Which rows of the Q and G conditions a lower bound can do without

Example 1: dichlorine monoxide, in cc-pVDZ

Dichlorine monoxide (Cl₂O, SMILES ClOCl, with its heavy atoms numbered from the left). Its nuclei are fixed at these points, in Å:
Cl1 0 −1.425 0.174
O 0 0 −0.738
Cl3 0 1.425 0.174
We keep 20 electrons in 39 localized RHF/cc-pVDZ orbitals, and freeze 22 core electrons. Filled in Hartree–Fock: 1 = s(Cl1), 2 = p(Cl1), 3 = px(Cl1), 4 = σ(Cl1–O), 5 = sp(O), 6 = px(O), 7 = σ(O–Cl3), 8 = s(Cl3), 9 = p(Cl3), 10 = px(Cl3). Empty: 11 = σ*(Cl1–O), 12 = σ*(O–Cl3). Outer (empty, and beyond the valence shells): 13–21 = s, px, py, pz, dxy, dyz, dz², dxz, dx²−y² on Cl1; 22–30 = s, px, py, pz, dxy, dyz, dz², dxz, dx²−y² on O; 31–39 = s, px, py, pz, dxy, dyz, dz², dxz, dx²−y² on Cl3.

H is the Hamiltonian in these orbitals, defined by its integrals rounded to doubles, and E₀ is its lowest singlet energy, in this finite basis and not the continuum. Energies are in millihartree, measured from the Hartree–Fock energy, rounded to −993.71362 hartree. Hartree–Fock means the solution that our iterations reach, which need not be the lowest. Bounds are proved, rounding errors included, and other numbers are only computed. The bounds are rounded outwards, and the windows between them come from the printed numbers, as do percentages. A solve can stop short of its optimum, usually by under 0.1 millihartree, so two solves of the same program can differ slightly.

A lower bound L comes from a semidefinite program that writes H − L as a sum of squares, plus terms that vanish at this electron number and spin. The P, Q and G conditions supply the squares O†O in which O is a sum of terms a_p a_q (P), of terms a†_p a†_q (Q), or of terms a†_p a_q and a constant (G). The dual program minimizes the energy over one- and two-electron density matrices that give the vanishing terms a zero mean and no allowed square a negative one. No real state need have these relaxed density matrices. A square's mean is a quadratic form in its coefficients, so each condition says that this form's matrix has no negative eigenvalue. To write it, we normal-order the terms with respect to Hartree–Fock, and count distinct products of spin-orbital operators as orthonormal.

An upper bound comes from a trial state, for which we try two or more choices of orbitals and starting point, suggested by a rough solve of a larger program that also has squares of cubic operators, and keep the most promising. Apart from the bound, we compute the state's second-order perturbation correction, from a random sample of its terms if there are too many to sum.

A selected-CI trial state of about 1 million determinants in localized orbitals gives E₀ ≤ −485.0, and second-order perturbation theory would lower its energy by 16.7. P, Q and G give E₀ ≥ −683.7, so the window between the bounds is 198.7 wide.

Each of P, Q and G splits into blocks by the spin of O, with a row for each of its orthonormal two-operator terms. The table describes an optimal certificate. A block's weight is the sum of its squared coefficients, its rank counts the orthogonal squares that weigh over 1 millihartree, and its slack is the mean of its squares in the trial state. A spin multiplet of squares counts once in the rank, and in full in the weight.
block | rows | rank | weight | slack
singlet P | 780 | 390 | 27000 | 30.2
triplet P | 741 | 293 | 67000 | 24.9
singlet Q | 780 | 34 | 3100 | 14.8
triplet Q | 741 | 7 | 520 | 3.2
singlet G | 1521 | 271 | 61000 | 91.6
triplet G | 1521 | 161 | 26000 | 33.9

We now remove rows from Q and G, to make the program smaller. We sort the orbitals into classes: f = 1–10 (filled); e = 11, 12 (empty valence); o = 13–39 (outer). The rows f†o of G are the terms a†_p a_q with p in f and q in o, the rows f†o† of Q are the terms a†_p a†_q, and ∗ is any orbital. Each round tries several removals, solves each roughly to find its loss, and keeps the one that loses least per row. We then solve that one accurately, so its bound can differ a little from what the loss suggests. Before solving, we find the rows' weight in the present certificate, and their deletion cost: the mean that the squares would have at the relaxed density matrices, where they now vanish, if we just deleted those terms.

A round's candidates are all such sets of rows, each within one block, that hold over 3.5% of the rows left in Q and G, counting as one any that would remove the same pairs of orbitals from the same block. With P, Q and G alone, we pass over any candidate that has 30% or more of the weight that Q and G began with. If we have more than eight to choose from, we try the four with the lowest value of (deletion cost + 0.01 × weight + 0.3)/rows^1.5, and four others at random. We leave out of the tables any whose solve doesn't converge. We stop after 11 rounds, or sooner if our losses reach half the window of P, Q and G, or if a round has fewer than four removals to compare.

Round 1, with 4563 rows of Q and G. We try 8 of the 26 candidates.
removal | rows | weight | deletion cost
(a) f†∗† from singlet Q | 345 | 3000 | 53.9
(b) f†o† from triplet Q | 270 | 62 | 1.1
(c) o†o† from triplet Q | 351 | 0.1 | 0.05
(d) o†∗† from triplet Q | 675 | 62 | 1.3
(e) ∗†∗† from triplet Q | 741 | 520 | 0.00
(f) o†o from singlet G | 729 | 14000 | 70.9
(g) o†o from triplet G | 729 | 4500 | 7.9
(h) o†∗ from triplet G | 1053 | 4600 | 43.5
Losses (here and below, from the unrounded bounds), smallest first: (c) 0.06, (b) 1.1, (d) 1.2, (e) 2.2, (g) 16.0, (a) 25.5, (h) 70.6, (f) 6740.
We remove (c), which leaves E₀ ≥ −683.8, a window of 198.8.

Round 2, with 4212 rows of Q and G. We try 8 of the 25 candidates.
removal | rows | weight | deletion cost
(a) f†o† from singlet Q | 270 | 76 | 2.9
(b) f†∗† from singlet Q | 345 | 3000 | 53.8
(c) ∗†∗† from singlet Q | 780 | 3100 | 0.00
(d) f†o† from triplet Q | 270 | 62 | 1.0
(e) o†∗† from triplet Q | 324 | 62 | 1.2
(f) ∗†∗† from triplet Q | 390 | 510 | 0.00
(g) o†∗ from singlet G | 1053 | 14000 | 403
(h) ∗†f from singlet G | 390 | 5300 | 559
Losses, smallest first: (d) 1.1, (e) 1.2, (f) 2.1, (a) 4.7, (b) 25.5, (c) 25.5, (g) 7960, (h) 8500.
We remove (e), which leaves E₀ ≥ −685.0, a window of 200.0.

Round 3, with 3888 rows of Q and G. We try 8 of the 21 candidates.
removal | rows | weight | deletion cost
(a) f†o† from singlet Q | 270 | 78 | 2.9
(b) f†∗† from singlet Q | 345 | 3000 | 55.0
(c) o†∗† from singlet Q | 702 | 120 | 44.1
(d) ∗†∗† from singlet Q | 780 | 3100 | 0.00
(e) o†o from singlet G | 729 | 14000 | 71.4
(f) o†∗ from triplet G | 1053 | 4700 | 43.6
(g) ∗†o from triplet G | 1053 | 23000 | 62.3
(h) ∗†∗ from triplet G | 1521 | 26000 | 0.00
Losses, smallest first: (a) 4.7, (c) 17.6, (b) 26.0, (d) 26.0, (f) 71.3, (g) 103, (h) 141, (e) 6750.
We remove (a), which leaves E₀ ≥ −689.7, a window of 204.7.

Round 4, with 3618 rows of Q and G. We try 8 of the 19 candidates.
removal | rows | weight | deletion cost
(a) o†o† from singlet Q | 378 | 24 | 24.3
(b) ∗†∗† from singlet Q | 510 | 2300 | 0.00
(c) o†o from singlet G | 729 | 14000 | 75.7
(d) f†o from triplet G | 270 | 17000 | 55.9
(e) f†∗ from triplet G | 390 | 20000 | 70.9
(f) o†o from triplet G | 729 | 4900 | 8.6
(g) o†∗ from triplet G | 1053 | 4900 | 47.1
(h) ∗†f from triplet G | 390 | 2500 | 76.8
Losses, smallest first: (a) 11.9, (f) 17.9, (b) 21.3, (d) 48.2, (g) 79.1, (h) 114, (e) 130, (c) 6750.
We remove (f), which leaves E₀ ≥ −707.6, a window of 222.6.

Round 5, with 2889 rows of Q and G. We try 8 of the 18 candidates.
removal | rows | weight | deletion cost
(a) o†o† from singlet Q | 378 | 29 | 29.3
(b) o†∗† from singlet Q | 432 | 39 | 38.6
(c) ∗†∗† from singlet Q | 510 | 2400 | 0.00
(d) o†f from singlet G | 270 | 340 | 330
(e) o†o from singlet G | 729 | 11000 | 50.9
(f) o†∗ from singlet G | 1053 | 11000 | 402
(g) f†o from triplet G | 270 | 25000 | 80.1
(h) o†∗ from triplet G | 324 | 81 | 59.8
Losses, smallest first: (a) 14.9, (b) 15.9, (c) 24.4, (h) 61.2, (g) 103, (d) 1300, (e) 7250, (f) 8660.
We remove (b), which leaves E₀ ≥ −723.5, a window of 238.5.

Round 6, with 2457 rows of Q and G. We try 8 of the 17 candidates.
removal | rows | weight | deletion cost
(a) o†f from singlet G | 270 | 350 | 338
(b) o†o from singlet G | 729 | 11000 | 59.6
(c) o†∗ from singlet G | 1053 | 12000 | 417
(d) f†f from triplet G | 100 | 1600 | 8.9
(e) f†o from triplet G | 270 | 27000 | 93.1
(f) o†f from triplet G | 270 | 81 | 77.3
(g) o†∗ from triplet G | 324 | 100 | 79.4
(h) ∗†f from triplet G | 390 | 1700 | 121
Losses, smallest first: (d) 38.5, (f) 85.4, (g) 88.1, (e) 122, (h) 145, (a) 1300, (b) 7250, (c) 8650.
We remove (g), which leaves E₀ ≥ −811.5, a window of 326.5.

In all, removing 53% of the rows of Q and G has taken the window from 198.7 to 326.5.

Example 2: dichlorine monoxide with its Cl1–O and O–Cl3 bonds stretched to 2.20 Å, in 6-31G*

The definitions and methods carry over from above, with every symbol now referring to this example.

Dichlorine monoxide (Cl₂O, SMILES ClOCl, with its heavy atoms numbered from the left), with its Cl1–O and O–Cl3 bonds stretched from 1.69 to 2.20 Å. Its nuclei are fixed at these points, in Å:
Cl1 0 −1.854 0.226
O 0 0 −0.959
Cl3 0 1.854 0.226
We keep 20 electrons in 39 localized RHF/6-31G* orbitals, and freeze 22 core electrons. Filled in Hartree–Fock: 1 = s(Cl1), 2 = p(Cl1), 3 = px(Cl1), 4 = σ(Cl1–O), 5 = s(O), 6 = px(O), 7 = σ(O–Cl3), 8 = s(Cl3), 9 = p(Cl3), 10 = px(Cl3). Empty: 11 = σ*(Cl1–O), 12 = σ*(O–Cl3). Outer (empty, and beyond the valence shells): 13–21 = s, px, py, pz, dxy, dyz, dz², dxz, dx²−y² on Cl1; 22–30 = s, px, py, pz, dxy, dyz, dz², dxz, dx²−y² on O; 31–39 = s, px, py, pz, dxy, dyz, dz², dxz, dx²−y² on Cl3.

Energies are in millihartree, measured from the Hartree–Fock energy, rounded to −993.51636 hartree.

A selected-CI trial state of about 1 million determinants in localized orbitals gives E₀ ≤ −558.2, and second-order perturbation theory would lower its energy by 13.8. P, Q and G give E₀ ≥ −769.6, so the window between the bounds is 211.4 wide.

The table describes an optimal certificate.
block | rows | rank | weight | slack
singlet P | 780 | 345 | 23000 | 32.6
triplet P | 741 | 257 | 64000 | 24.6
singlet Q | 780 | 44 | 3100 | 20.5
triplet Q | 741 | 15 | 410 | 4.5
singlet G | 1521 | 245 | 52000 | 91.7
triplet G | 1521 | 149 | 21000 | 37.4

We now remove rows from Q and G, to make the program smaller. We sort the orbitals into classes: c = 4, 7, 11, 12 (most correlated, with an occupation in the trial state more than 0.2 from Hartree–Fock's); f = 1–3, 5, 6, 8–10 (other filled); e = 13–39 (other empty). The rows c†e of G are the terms a†_p a_q with p in c and q in e, the rows c†e† of Q are the terms a†_p a†_q, and ∗ is any orbital.

Round 1, with 4563 rows of Q and G. We try 8 of the 26 candidates.
removal | rows | weight | deletion cost
(a) e†∗† from singlet Q | 702 | 120 | 39.3
(b) f†e† from triplet Q | 216 | 18 | 0.38
(c) e†e† from triplet Q | 351 | 0.1 | 0.10
(d) e†∗† from triplet Q | 675 | 21 | 0.74
(e) ∗†∗† from triplet Q | 741 | 410 | 0.00
(f) e†e from singlet G | 729 | 13000 | 81.0
(g) f†e from triplet G | 216 | 9600 | 39.7
(h) ∗†f from triplet G | 312 | 1400 | 48.5
Losses (here and below, from the unrounded bounds), smallest first: (c) 0.09, (b) 0.37, (d) 0.83, (e) 5.6, (a) 18.2, (g) 33.8, (h) 65.9, (f) 8660.
We remove (c), which leaves E₀ ≥ −769.7, a window of 211.5.

Round 2, with 4212 rows of Q and G. We try 8 of the 30 candidates.
removal | rows | weight | deletion cost
(a) f†e† from singlet Q | 216 | 70 | 4.8
(b) e†∗† from singlet Q | 702 | 120 | 39.2
(c) f†e† from triplet Q | 216 | 18 | 0.38
(d) f†∗† from triplet Q | 276 | 190 | 0.90
(e) e†∗† from triplet Q | 324 | 21 | 0.64
(f) ∗†∗† from triplet Q | 390 | 400 | 0.00
(g) e†f from singlet G | 216 | 220 | 199
(h) e†f from triplet G | 216 | 30 | 27.5
Losses, smallest first: (c) 0.36, (e) 0.71, (d) 2.3, (a) 5.3, (f) 5.4, (b) 18.1, (h) 18.2, (g) 561.
We remove (c), which leaves E₀ ≥ −770.1, a window of 211.9.

Round 3, with 3996 rows of Q and G. We try 8 of the 28 candidates.
removal | rows | weight | deletion cost
(a) f†e† from singlet Q | 216 | 70 | 4.8
(b) ∗†∗† from singlet Q | 780 | 3100 | 0.00
(c) ∗†∗† from triplet Q | 174 | 370 | 0.00
(d) f†e from singlet G | 216 | 22000 | 186
(e) e†f from triplet G | 216 | 30 | 27.4
(f) e†e from triplet G | 729 | 3100 | 5.8
(g) ∗†c from triplet G | 156 | 660 | 19.7
(h) ∗†e from triplet G | 1053 | 19000 | 61.6
Losses, smallest first: (c) 5.1, (a) 5.4, (f) 15.2, (e) 18.2, (g) 26.5, (b) 74.6, (h) 91.5, (d) 1170.
We remove (f), which leaves E₀ ≥ −785.2, a window of 227.0.

Round 4, with 3267 rows of Q and G. We try 8 of the 27 candidates.
removal | rows | weight | deletion cost
(a) f†e† from singlet Q | 216 | 70 | 4.9
(b) e†∗† from singlet Q | 702 | 120 | 43.6
(c) ∗†∗† from singlet Q | 780 | 3200 | 0.00
(d) c†∗† from triplet Q | 146 | 310 | 0.19
(e) ∗†∗† from triplet Q | 174 | 410 | 0.00
(f) e†∗ from singlet G | 1053 | 11000 | 371
(g) ∗†c from singlet G | 156 | 2400 | 164
(h) ∗†∗ from triplet G | 792 | 22000 | 0.00
Losses, smallest first: (d) 5.2, (a) 5.5, (e) 5.8, (b) 21.0, (c) 76.6, (h) 102, (g) 2210, (f) 9900.
We remove (a), which leaves E₀ ≥ −790.8, a window of 232.6.

Round 5, with 3051 rows of Q and G. We try 8 of the 31 candidates.
removal | rows | weight | deletion cost
(a) c†e† from singlet Q | 108 | 16 | 6.4
(b) e†∗† from singlet Q | 486 | 35 | 25.2
(c) ∗†∗† from singlet Q | 564 | 2100 | 0.00
(d) c†e† from triplet Q | 108 | 2.3 | 0.37
(e) c†∗† from triplet Q | 146 | 310 | 0.16
(f) ∗†∗† from triplet Q | 174 | 410 | 0.00
(g) ∗†c from triplet G | 156 | 630 | 24.4
(h) ∗†f from triplet G | 312 | 1400 | 73.6
Losses, smallest first: (d) 0.42, (a) 4.8, (e) 5.2, (f) 5.8, (b) 15.4, (g) 38.7, (c) 71.0, (h) 91.1.
We remove (d), which leaves E₀ ≥ −791.2, a window of 233.0.

Round 6, with 2943 rows of Q and G. We try 8 of the 28 candidates.
removal | rows | weight | deletion cost
(a) c†e† from singlet Q | 108 | 16 | 6.4
(b) e†e† from singlet Q | 378 | 19 | 18.8
(c) e†∗† from singlet Q | 486 | 35 | 25.2
(d) ∗†∗† from singlet Q | 564 | 2100 | 0.00
(e) e†e from singlet G | 729 | 10000 | 62.6
(f) ∗†f from singlet G | 312 | 4300 | 393
(g) c†∗ from triplet G | 156 | 6500 | 30.6
(h) ∗†e from triplet G | 324 | 21000 | 90.6
Losses, smallest first: (a) 4.8, (b) 12.9, (c) 15.4, (d) 71.0, (g) 71.6, (h) 103, (e) 8930, (f) 9190.
We remove (c), which leaves E₀ ≥ −806.6, a window of 248.4.

Round 7, with 2457 rows of Q and G. We try 8 of the 23 candidates.
removal | rows | weight | deletion cost
(a) c†∗ from singlet G | 156 | 13000 | 155
(b) e†f from singlet G | 216 | 240 | 215
(c) e†e from singlet G | 729 | 11000 | 67.0
(d) e†∗ from singlet G | 1053 | 11000 | 393
(e) ∗†f from singlet G | 312 | 4500 | 391
(f) e†c from triplet G | 108 | 21 | 12.9
(g) e†∗ from triplet G | 324 | 81 | 67.8
(h) ∗†e from triplet G | 324 | 22000 | 96.4
Losses, smallest first: (f) 16.7, (g) 71.1, (h) 133, (b) 664, (a) 3790, (c) 8930, (e) 9480, (d) 10000.
We remove (f), which leaves E₀ ≥ −823.3, a window of 265.1.

Round 8, with 2349 rows of Q and G. We try 8 of the 20 candidates.
removal | rows | weight | deletion cost
(a) f†e from singlet G | 216 | 22000 | 198
(b) e†e from singlet G | 729 | 12000 | 66.3
(c) e†∗ from singlet G | 1053 | 12000 | 396
(d) c†e from triplet G | 108 | 5000 | 13.0
(e) c†∗ from triplet G | 156 | 5300 | 29.7
(f) f†∗ from triplet G | 312 | 14000 | 69.8
(g) ∗†f from triplet G | 312 | 1200 | 79.3
(h) ∗†∗ from triplet G | 684 | 20000 | 0.00
Losses, smallest first: (d) 43.5, (e) 77.4, (g) 105, (f) 122, (h) 130, (a) 1330, (b) 8940, (c) 10100.
We remove (h), which leaves E₀ ≥ −953.7, a window of 395.5.

In all, removing 64% of the rows of Q and G has taken the window from 211.4 to 395.5.

Example 3: disulfur monoxide with its O–S2 bond stretched to 2.20 Å, in 6-31G

The definitions and methods carry over from above, with every symbol now referring to this example.

Disulfur monoxide (OS₂, SMILES O=S=S, with its heavy atoms numbered from the left), with its O–S2 bond stretched from 1.45 to 2.20 Å. Its nuclei are fixed at these points, in Å:
O −1.027 −1.935 0
S2 0.568 −0.419 0
S3 −0.054 1.386 0
We keep 18 electrons in 24 localized RHF/6-31G orbitals, and freeze 22 core electrons. Filled in Hartree–Fock: 1 = s(O), 2 = p(O), 3 = pz(O), 4 = σ(O–S2), 5 = sp(S2), 6 = σ(S2–S3), 7 = πz(S2–S3), 8 = s(S3), 9 = p(S3). Empty: 10 = σ*(O–S2), 11 = σ*(S2–S3), 12 = πz*(S2–S3). Outer (empty, and beyond the valence shells): 13–16 = s, px, py, pz on O; 17–20 = s, px, py, pz on S2; 21–24 = s, px, py, pz on S3.

Energies are in millihartree, measured from the Hartree–Fock energy, rounded to −869.57464 hartree.

The T2′ condition supplies (C + u)†(C + u) + (C + v)(C + v)†, whose three-body parts cancel. Here C is a sum of cubic terms a†_p a_q a_r, and u and v are sums of single annihilators. We use the doublet part of T2′, in which C has spin ½ and is a sum of terms E_pq a_r, where E_pq = a†_p↑ a_q↑ + a†_p↓ a_q↓.

A selected-CI trial state of about 1 million determinants in natural orbitals gives E₀ ≤ −329.4, and second-order perturbation theory would lower its energy by 4.9. P, Q and G give E₀ ≥ −425.3, so the window between the bounds is 95.9 wide.

We also impose T2′ on the 6912 index triples pqr with at most one outer index, and keep it throughout this search. Then E₀ ≥ −361.6, a window of 32.2.

The table describes an optimal certificate, apart from its T2′ squares. With T2′, the ranks can depend on how many squares our solver starts with, and need not be what the optimum requires.
block | rows | rank | weight | slack
singlet P | 300 | 88 | 4100 | 0.9
triplet P | 276 | 69 | 4000 | 0.2
singlet Q | 300 | 21 | 3000 | 3.1
triplet Q | 276 | 0 | under 1 | 0.0
singlet G | 576 | 70 | 9800 | 10.2
triplet G | 576 | 17 | 560 | 0.2

We now remove rows from Q and G, to make the program smaller. We sort the orbitals into classes: f = 1–9 (filled); e = 10–12 (empty valence); o = 13–24 (outer). The rows f†o of G are the terms a†_p a_q with p in f and q in o, the rows f†o† of Q are the terms a†_p a†_q, and ∗ is any orbital.

Round 1, with 1728 rows of Q and G. We try 8 of the 34 candidates.
removal | rows | weight | deletion cost
(a) e†∗† from singlet Q | 69 | 230 | 12.4
(b) f†∗† from triplet Q | 171 | 0.0 | 0.00
(c) o†∗† from triplet Q | 210 | 0.0 | 0.00
(d) ∗†∗† from triplet Q | 276 | 0.0 | 0.00
(e) o†∗ from singlet G | 288 | 2300 | 64.2
(f) o†o from triplet G | 144 | 36 | 0.13
(g) o†∗ from triplet G | 288 | 37 | 0.38
(h) ∗†e from triplet G | 72 | 6.2 | 0.19
Losses (here and below, from the unrounded bounds), smallest first: (d) 0.00, (b) 0.00, (c) 0.00, (h) 0.02, (f) 0.08, (g) 0.08, (a) 3.9, (e) 509.
We remove (d), which leaves E₀ ≥ −361.6, a window of 32.2.

Round 2, with 1452 rows of Q and G. We try 8 of the 28 candidates.
removal | rows | weight | deletion cost
(a) ∗†∗† from singlet Q | 300 | 3000 | 0.00
(b) o†o from singlet G | 144 | 2300 | 22.7
(c) f†f from triplet G | 81 | 29 | 0.22
(d) o†o from triplet G | 144 | 36 | 0.13
(e) o†∗ from triplet G | 288 | 37 | 0.39
(f) ∗†f from triplet G | 216 | 29 | 0.52
(g) ∗†e from triplet G | 72 | 6.3 | 0.19
(h) ∗†∗ from triplet G | 576 | 560 | 0.00
Losses, smallest first: (c) 0.02, (g) 0.02, (e) 0.06, (f) 0.06, (h) 0.07, (d) 0.07, (a) 5.4, (b) 507.
We remove (h), which leaves E₀ ≥ −361.6, a window of 32.2.

Round 3, with 876 rows of Q and G. We try 8 of the 21 candidates.
removal | rows | weight | deletion cost
(a) f†o† from singlet Q | 108 | 20 | 1.1
(b) e†o† from singlet Q | 36 | 3.1 | 2.1
(c) o†∗† from singlet Q | 222 | 28 | 8.7
(d) ∗†∗† from singlet Q | 300 | 3100 | 0.00
(e) f†∗ from singlet G | 216 | 6800 | 136
(f) e†∗ from singlet G | 72 | 920 | 75.7
(g) o†f from singlet G | 108 | 41 | 35.6
(h) ∗†∗ from singlet G | 576 | 10000 | 2.5
Losses, smallest first: (a) 1.0, (b) 1.6, (c) 4.8, (d) 5.6, (g) 23.0, (f) 54.1, (e) 325, (h) 740.
We remove (a), which leaves E₀ ≥ −362.6, a window of 33.2.

Round 4, with 768 rows of Q and G. We try 8 of the 23 candidates.
removal | rows | weight | deletion cost
(a) f†e† from singlet Q | 27 | 170 | 6.0
(b) o†o† from singlet Q | 78 | 4.8 | 4.8
(c) o†∗† from singlet Q | 114 | 8.0 | 6.9
(d) ∗†∗† from singlet Q | 192 | 2600 | 0.00
(e) f†f from singlet G | 81 | 2500 | 75.2
(f) ∗†f from singlet G | 216 | 2600 | 144
(g) ∗†o from singlet G | 288 | 6500 | 60.0
(h) ∗†∗ from singlet G | 576 | 10000 | 2.5
Losses, smallest first: (a) 1.4, (b) 3.6, (c) 3.8, (d) 4.5, (e) 140, (f) 182, (g) 836, (h) 837.
We remove (d), which leaves E₀ ≥ −367.1, a window of 37.7.

Round 5, with 576 rows of Q and G. We try 8 of the 15 candidates.
removal | rows | weight | deletion cost
(a) f†f from singlet G | 81 | 2600 | 75.3
(b) e†f from singlet G | 27 | 66 | 44.9
(c) o†f from singlet G | 108 | 42 | 36.2
(d) o†o from singlet G | 144 | 2300 | 24.4
(e) o†∗ from singlet G | 288 | 2400 | 67.2
(f) ∗†f from singlet G | 216 | 2700 | 146
(g) ∗†o from singlet G | 288 | 7800 | 62.1
(h) ∗†∗ from singlet G | 576 | 12000 | 1.8
Losses, smallest first: (c) 24.2, (b) 25.7, (a) 138, (f) 180, (d) 819, (e) 820, (g) 838, (h) 839.
We remove (c), which leaves E₀ ≥ −391.3, a window of 61.9.

Round 6, with 468 rows of Q and G. We try 8 of the 14 candidates.
removal | rows | weight | deletion cost
(a) f†o from singlet G | 108 | 2500 | 12.3
(b) f†∗ from singlet G | 216 | 5400 | 101
(c) e†f from singlet G | 27 | 48 | 32.2
(d) e†o from singlet G | 36 | 250 | 1.4
(e) o†e from singlet G | 36 | 20 | 4.5
(f) ∗†f from singlet G | 108 | 2300 | 93.6
(g) ∗†o from singlet G | 288 | 5400 | 39.2
(h) ∗†∗ from singlet G | 468 | 8600 | 3.2
Losses, smallest first: (e) 5.9, (d) 9.4, (c) 21.9, (a) 38.0, (f) 156, (b) 378, (g) 814, (h) 815.
We remove (e), which leaves E₀ ≥ −397.3, a window of 67.9.

Round 7, with 432 rows of Q and G. We try 8 of the 12 candidates.
removal | rows | weight | deletion cost
(a) f†o from singlet G | 108 | 2300 | 11.2
(b) f†∗ from singlet G | 216 | 5100 | 92.2
(c) e†o from singlet G | 36 | 290 | 2.5
(d) e†∗ from singlet G | 72 | 620 | 56.7
(e) ∗†f from singlet G | 108 | 2200 | 88.8
(f) ∗†e from singlet G | 36 | 860 | 35.9
(g) ∗†o from singlet G | 288 | 5100 | 38.3
(h) ∗†∗ from singlet G | 432 | 8200 | 3.1
Losses, smallest first: (c) 12.6, (a) 34.9, (f) 40.4, (d) 52.2, (e) 159, (b) 382, (g) 808, (h) 809.
We remove (a), which leaves E₀ ≥ −432.2, a window of 102.8.

In all, removing 81% of the rows of Q and G has taken the window from 32.2 to 102.8.